Temple's bound for an excited level of He₂H₂⁵⁺ as a rhombus

Nuclei 1,2 (charge 1) are at height z = 0, 1 from the z axis, at azimuths 0° and 180°; nucleus 3 (charge 2) is at (0,0,2.4); nucleus 4 (charge 2) is at (0,0,−2.4). They are held fixed. An electron in ℝ³, at distances r₁, …, r₄ from them, has H = −½Δ − 1/r₁ − 1/r₂ − 2/r₃ − 2/r₄ in atomic units. We enclose the lowest level E that transforms like z under D₂h, about the centroid, from a trial function's mean ⟨H⟩ and variance σ².

Bounds are rounded outwards (lower ones down, upper ones up), and gaps come from the printed numbers. Each basis's ⟨H⟩ and Eckart's numerator are rounded up, and ρ and Eckart's denominator down.

The point group D₂h makes the sites within {1,2} and {3,4} equivalent. The distances, which the sums use unrounded, are
site | to 1 | to 2 | to 3 | to 4 | others' charge/distance, summed
1 | 0 | 2 | 2.6 | 2.6 | 2.04
3 | 2.6 | 2.6 | 0 | 4.8 | 1.19

All trial functions below have E's symmetry. If ρ is at most the next level of that symmetry, then ⟨(H−E)(H−ρ)⟩ ≥ 0, so E ≥ ⟨H⟩ − σ²/(ρ − ⟨H⟩) once ⟨H⟩ < ρ. Birman–Schwinger with N Sturmian shells on each of the 4 sites and a bounded tail certifies these floors under the first three such levels:
N | lowest | second | third | time
2 | −5.56 | −2.80 | −2.73 | 20 ms
4 | −3.97 | −1.99 | −1.68 | 10 ms
6 | −3.51 | −1.81 | −1.45 | 20 ms
8 | −3.35 | −1.74 | −1.40 | 40 ms
12 | −3.25 | −1.70 | −1.36 | 0.2 s
19 | −3.216 | −1.678 | −1.348 | 3.0 s
So take ρ = −1.68.

As a first trial function u, add up
3e^(−0.4rᵢ²) + 10e^(−2rᵢ²) + 7e^(−12rᵢ²) for i = 3, and its negative for i = 4.
With T = −½Δ and V = T − H, normalized u has ⟨T⟩ = 1.86, ⟨V⟩ = 5.01, ‖Tu‖² = 12.56, 2⟨Tu,Vu⟩ = 37.68 and ⟨V²⟩ = 38.54. So ⟨H⟩ is in [−3.16, −3.15] and σ² = ‖Hu‖² − ⟨H⟩² ≈ 12.56 − 37.68 + 38.54 − 9.97, from unrounded integrals, is at most 3.46, which gives E ≥ −3.16 − 3.46/1.47 ≥ −5.52.

Now give each site Gaussians with exponents 0.04×2.5ʲ, j = 0–32 for s, 0–16 for p, 0–7 for d and 2–5 for f, and keep their combinations of that symmetry; the interval integrals take 3.2 s. Temple uses the Ritz vector, and Lehmann's bound is Temple's maximized over the basis, which grows in j or in angular momentum, whichever gives the smaller σ². The split is the percentage of σ² within 0.06 of a site, from 0.06 to 0.6, and beyond 0.6 (uncertified).
basis | size | ⟨H⟩ | σ² ≤ | split | Temple | Lehmann | its gap/(−E)
s, j≤4 | 5 | −3.011 | 4.17 | 40/52/8 | −6.15 | −4.34 | 42%
s, j≤7 | 8 | −3.178 | 2.94 | 87/12/1 | −5.15 | −4.08 | 28%
s, j≤11 | 12 | −3.183 | 0.608 | 94/1/5 | −3.59 | −3.51 | 10%
s, j≤16 | 17 | −3.1832 | 0.0928 | 65/4/31 | −3.245 | −3.244 | 1.9%
s, j≤21 | 22 | −3.1832 | 0.0390 | 16/9/75 | −3.210 | −3.209 | 0.81%
sp, j≤21 | 56 | −3.20048 | 0.00909 | 66/3/31 | −3.2065 | −3.2059 | 0.17%
sp, j≤26 | 61 | −3.20048 | 0.00378 | 17/7/76 | −3.2030 | −3.2022 | 0.054%
spd, j≤26 | 85 | −3.201177 | 0.000822 | 73/3/24 | −3.20172 | −3.20170 | 0.016%
spd, j≤32 | 91 | −3.201177 | 0.000261 | 15/8/77 | −3.20135 | −3.20133 | 0.0048%
spdf, j≤32 | 107 | −3.2011970 | 0.000117 | 34/11/55 | −3.201274 | −3.201265 | 0.0021%
In the last row Temple's bound is 0.000117/1.52 ≈ 7.7×10⁻⁵ under ⟨H⟩, and beats the Sturmian floor −3.216.

Raising the top exponent from 954 to 93132 divides σ² by 6.6 and lifts Temple's bound by 0.35, while the unrounded ⟨H⟩ moves by 2×10⁻⁵. In the row s, j≤4, Lehmann's vector cuts Temple's error, measured from −3.2011970, 2.6-fold although only 55% of it is the wanted state; 5% is the last row's second Ritz state, at −1.67.

Leaving out some of the 107 functions moves the two unrounded bounds as follows:
left out | ⟨H⟩ rises by | Lehmann falls by
j>11 | 2.2×10⁻⁵ | 0.045
exponents up to 0.1 | 3.8×10⁻⁷ | 1.2×10⁻⁶
p | 0.0023 | 0.0013
d | 0.00053 | 0.00035
f | 1.9×10⁻⁵ | 6.2×10⁻⁵
those on {1,2} | 0.00017 | 0.00014
those on {3,4} | 0.65 | 0.46

With ρ = −2.8 from N = 2, Temple's last gap would be 0.00029 in place of 7.7×10⁻⁵. Lehmann's method with two levels under ρ = −1.35 gives E ≥ −3.201253. Its floor for the second level of this symmetry, with the second Ritz value, puts that level in [−1.67153, −1.67125], which is [1.52966, 1.53001] above E. By Eckart's inequality, at most (⟨H⟩ − E)/(ρ − E) ≤ 5.6×10⁻⁵/1.52 ≤ 3.7×10⁻⁵ of the last Ritz vector's squared norm lies outside the true state. Altogether −3.201253 ≤ E ≤ −3.201197.